Positive kernels for the spin-1 chain with Ising couplings (1/r)(3/4)^(r − 1), a transverse field and short-range Ising bonds

Each site n ∈ ℤ has a spin Sₙ of length 1 (ħ = 1), and

H = Σₙ Σᵣ J(r) SˣₙSˣₙ₊ᵣ + Σₙ [−0.5 Sᶻₙ − 1.5 SˣₙSˣₙ₊₁],

with J(r) = (1/r)(3/4)^(r − 1) for every r ≥ 1. Bound the ground-state energy per site, e, with no cut-off on the range.

Bounds are rounded outwards (lower ones down, upper ones up), and each term of a lower bound is rounded down. Gaps and percentages come from the printed numbers.

For a block of ℓ adjacent spins with total spin T, let Q(ℓ) = (Tˣ)² ≥ 0. Summed over positions, it holds each pair at distance r < ℓ with weight 2(ℓ − r), and each (Sˣₙ)² with weight ℓ. Since J = 1, 3/8, 3/16, 27/256, 81/1280, 81/2048, … is convex, the numbers a(ℓ) = [J(ℓ − 1) − 2J(ℓ) + J(ℓ + 1)]/2 are positive: a(4) = 51/2560, a(5) ≈ 0.00923, a(6) ≈ 0.00480, a(7) ≈ 0.00269, …. Per site, the sum of a(ℓ)Q(ℓ) over ℓ ≥ 4 is ½G(0) (Sˣₙ)² + Σᵣ G(r) SˣₙSˣₙ₊ᵣ, where G equals J for r ≥ 3 and continues inwards along a straight line, G(2) = 69/256, G(1) = 45/128 and G(0) = 111/256. G is called a positive kernel because this operator is nonnegative.

Taking that operator out of H leaves J − G = 83/128 at r = 1 and 27/256 at r = 2, the short-range terms, and the self-energy −(111/512) (Sˣₙ)². This is the sum of the translates of

K = −(109/256) (Sˣ₁Sˣ₂ + Sˣ₂Sˣ₃) + (27/256) Sˣ₁Sˣ₃ − (1/6) (Sᶻ₁ + Sᶻ₂ + Sᶻ₃) − (37/512) [(Sˣ₁)² + (Sˣ₂)² + (Sˣ₃)²],

and so at least K's lowest level per site. The sectors of K begin at −1.0485 for even parity of the number of steps down from all spins up and −1.046 for odd. So e ≥ −1.0485.

A matrix-product state of bond dimension 24, with blocks of over 49 spins bounded piecewise by Cauchy–Schwarz, gives e ≤ −0.668. It has ⟨Q(4)⟩ = 3.53, ⟨Q(5)⟩ = 2.75, ⟨Q(6)⟩ = 1.89, ⟨Q(7)⟩ = 1.75 and ⟨Q(12)⟩ = 3.79. Its Σ a(ℓ)⟨Q(ℓ)⟩ over 4 ≤ ℓ ≤ 49 is 0.125, which is 33% of the gap from −0.668 down to −1.0485.

Using only blocks with ℓ ≥ 6 gives G(0), …, G(4) ≈ 0.1819, 0.1582, 0.1345, 0.1107, 0.0870, so J − G ≈ 0.8418, 0.2405, 0.0768, 0.0185. Sharing each remaining term unevenly among its copies on five spins gives

K = −0.12 Sˣ₁Sˣ₂ − 0.2 Sˣ₂Sˣ₃ − 0.2182 Sˣ₃Sˣ₄ − 0.12 Sˣ₄Sˣ₅ + 0.08 Sˣ₁Sˣ₃ + 0.0805 Sˣ₂Sˣ₄ + 0.08 Sˣ₃Sˣ₅ + 0.0384 Sˣ₁Sˣ₄ + 0.0384 Sˣ₂Sˣ₅ + 0.0185 Sˣ₁Sˣ₅ − 0.06 Sᶻ₁ − 0.14 Sᶻ₂ − 0.1 Sᶻ₃ − 0.14 Sᶻ₄ − 0.06 Sᶻ₅ − 0.04 (Sˣ₂)² − 0.011 (Sˣ₃)² − 0.04 (Sˣ₄)².

The sectors of K begin at −0.7255 for even parity and −0.718 for odd. So e ≥ −0.7255 − 0.0003 (rounding of the couplings) = −0.7258.

Below, couplings that fit in a cluster are bounded by minimizing over density matrices with equal left and right marginals. The longer ones are each set to their least value, −J(r), or absorbed in a kernel that equals J at those distances. It is the straight line, or an optimized one that may hold any squares of weighted sums of 25 adjacent spins. A gap is the distance to −0.668 as a fraction of |e| ≈ 0.668.

spins | ΣJ beyond the cluster | bond by bond | gap | straight line | gap | optimized | gap | its time
3 | 0.47 | −1.101 | 65% | −1.038 | 55% | −0.747 | 12% | 0.07 s
4 | 0.29 | −0.981 | 47% | −0.765 | 15% | −0.716 | 7.2% | 0.1 s
5 | 0.18 | −0.896 | 34% | −0.714 | 6.9% | −0.700 | 4.8% | 2 s

Altogether −0.700 ≤ e ≤ −0.668. The lower bound comes from the table's optimized entry for five spins, by a separate certificate that is not printed. On five spins the optimized kernel leaves a gap of 0.032, 7.1 times smaller than the 0.228 from bounding far bonds one by one. The kernels there, and the uncertified means of SˣₙSˣₙ₊ᵣ, are:

r | J | straight-line G | optimized G | mean with the optimized G | in the trial state
0 | – | 0.182 | 0.140 | – | –
1 | 1.0 | 0.158 | 0.114 | 0.331 | 0.344
2 | 0.38 | 0.134 | 0.110 | −0.161 | −0.157
3 | 0.19 | 0.111 | 0.097 | −0.502 | −0.519
4 | 0.11 | 0.087 | 0.070 | −0.430 | −0.451